Nucleation of superconductivity at a surface in a reversing magnetic field

The linearized Ginzburg–Landau operator H = −∂²/∂x² + (−i∂/∂y − A(x))² + V(x) acts in the continuum half-plane, with ∂ψ/∂x = 0 at x = 0. The field B = A′ is −2 for 0 < x < 1.5, 2 for 1.5 < x < 2.5 and 1 for x > 2.5, and A(0) = 0. V is −0.5 for 1.5 < x < 2.5, and otherwise 0. Enclose E, the bottom of the spectrum.

Bounds are rounded outwards (lower ones down, upper ones up), and the least values of G and the parabolas' minima are rounded down. Gaps come from the printed numbers.

Here A = −2x, 2x − 6 and x − 3.5 in turn. For ψ = e^(iky)f(x), the potential for f is (A − k)² + V, with lowest level E(k).

From above, take f = 8 + 2x − x² on 0 < x < 4, and 0 elsewhere.
x | ∫f² | ∫f′² | ∫Af² | ∫A²f²
0 to 1.5 | 18393/160 | 3/2 | −56727/320 | 399267/1120
1.5 to 2.5 | 5041/80 | 13/3 | −15751/120 | 493459/1680
2.5 to 4 | 4293/160 | 63/2 | −2025/128 | 52893/4480
The best k is ⟨A⟩ ≈ −1.58374, with energy 0.1823 + 3.2325 − 2.5082 − 0.1538 (the last from V), so E ≤ 0.753.

At k = −1.7, for any continuous F, expanding ∫(f′ + Ff)² ≥ 0 bounds E(k) by the least of G = F′ − F² + (A + 1.7)² + V.
x | F | G | least
0 to 0.25 | −0.96x | 1.93 − 6.8x + 3.0784x² | 0.422
0.25 to 0.5 | −0.23 − 0.04x | 2.7971 − 6.8184x + 3.9984x² | 0.387
0.5 to 0.75 | −0.45 + 0.4x | 3.0875 − 6.44x + 3.84x² | 0.417
0.75 to 1 | −0.45 + 0.4x | 3.0875 − 6.44x + 3.84x² | 0.387
1 to 1.25 | −0.37 + 0.32x | 3.0731 − 6.5632x + 3.8976x² | 0.407
1.25 to 1.5 | 0.33 − 0.24x | 2.5411 − 6.6416x + 3.9424x² | 0.399
1.5 to 1.75 | −0.45 + 0.28x | 18.0675 − 16.948x + 3.9216x² | 0.418
1.75 to 2 | −1.5 + 0.88x | 16.62 − 14.56x + 3.2256x² | 0.402
2 to 2.25 | −2.06 + 1.16x | 14.9064 − 12.4208x + 2.6544x² | 0.397
2.25 to 2.5 | −2.15 + 1.2x | 14.5675 − 12.04x + 2.56x² | 0.411
2.5 to 2.75 | −0.75 + 0.64x | 3.3175 − 2.64x + 0.5904x² | 0.407
2.75 to 3 | −0.42 + 0.52x | 3.5836 − 3.1632x + 0.7296x² | 0.402
above 3 | −1.86 + x | 0.7804 + 0.12x | 1.140
The boundary term has the right sign, as F(0) = 0 ≥ 0, so E(−1.7) ≥ 0.387, against an uncertified estimate of 0.690.

Outside −5.5 ≤ k ≤ 2.5, |A − k| ≥ 2.5 for 0 ≤ x ≤ 2.5. Any zero of A − k then has 2.5 magnetic lengths of uniform field on each side. Cut out with Neumann ends, that oscillator starts above 0.98|B|, and the potential is higher everywhere else, so E(k) ≥ 0.98. In between, E(k) − k² is a minimum of functions linear in k, so it's concave and lies above its chords. Fine step potentials bound E(k) at each node:
k | E(k) ≥ | parabola below E back to the last node (rounded) | its minimum
−5.5 | 11.290 | – | –
−2.7 | 1.245 | k² + 4.6125k + 6.4088 | 1.245 at −2.7
−2 | 0.735 | k² + 3.9714k + 4.6779 | 0.735 at −2
−1.77 | 0.693 | k² + 3.5874k + 3.9098 | 0.692 at −1.79
−1.7 | 0.690 | k² + 3.4271k + 3.6261 | 0.689 at −1.714
−1.6 | 0.692 | k² + 3.3200k + 3.4440 | 0.688 at −1.66
−1.4 | 0.719 | k² + 3.1350k + 3.1480 | 0.690 at −1.57
−1 | 0.845 | k² + 2.7150k + 2.5600 | 0.717 at −1.36
−0.2 | 1.040 | k² + 1.4438k + 1.2888 | 0.767 at −0.72
0.7 | 1.003 | k² − 0.5411k + 0.8918 | 0.818 at 0.27
1.6 | 1.000 | k² − 2.30333k + 2.12533 | 0.798 at 1.15
2.5 | 0.999 | k² − 4.1011111k + 5.0017778 | 0.796 at 2.05
The weakest stretch, −1.7 to −1.6, gives E ≥ 0.688.

Finite elements at k = −1.68 give E ≤ 0.69015. Adding nodes where the bound is weakest, with each E(k) bounded to five places:
nodes | weakest k | lower | gap/max abs(B) | seconds
2 | −0.86 | −11 | 5.8 | 0.4
4 | −2.09 | −0.4 | 0.55 | 0.7
7 | −1.55 | 0.53 | 0.080 | 1
11 | −1.77 | 0.6847 | 0.0027 | 2
14 | −1.67 | 0.68994 | 1.1e-4 | 2
With 14 nodes, the parabolas stay above the unrounded upper bound outside [−1.77, −1.6], so any minimizing k lies there.

At k = −1.68, ⟨x⟩ ≈ 1.46, ⟨(A − k)²⟩ ≈ 0.659 and E″ ≈ 0.82, and the regions hold 0.5199, 0.3715 and 0.1086 of the state (uncertified). The band dips at least 0.309 below the bulk Landau level 1.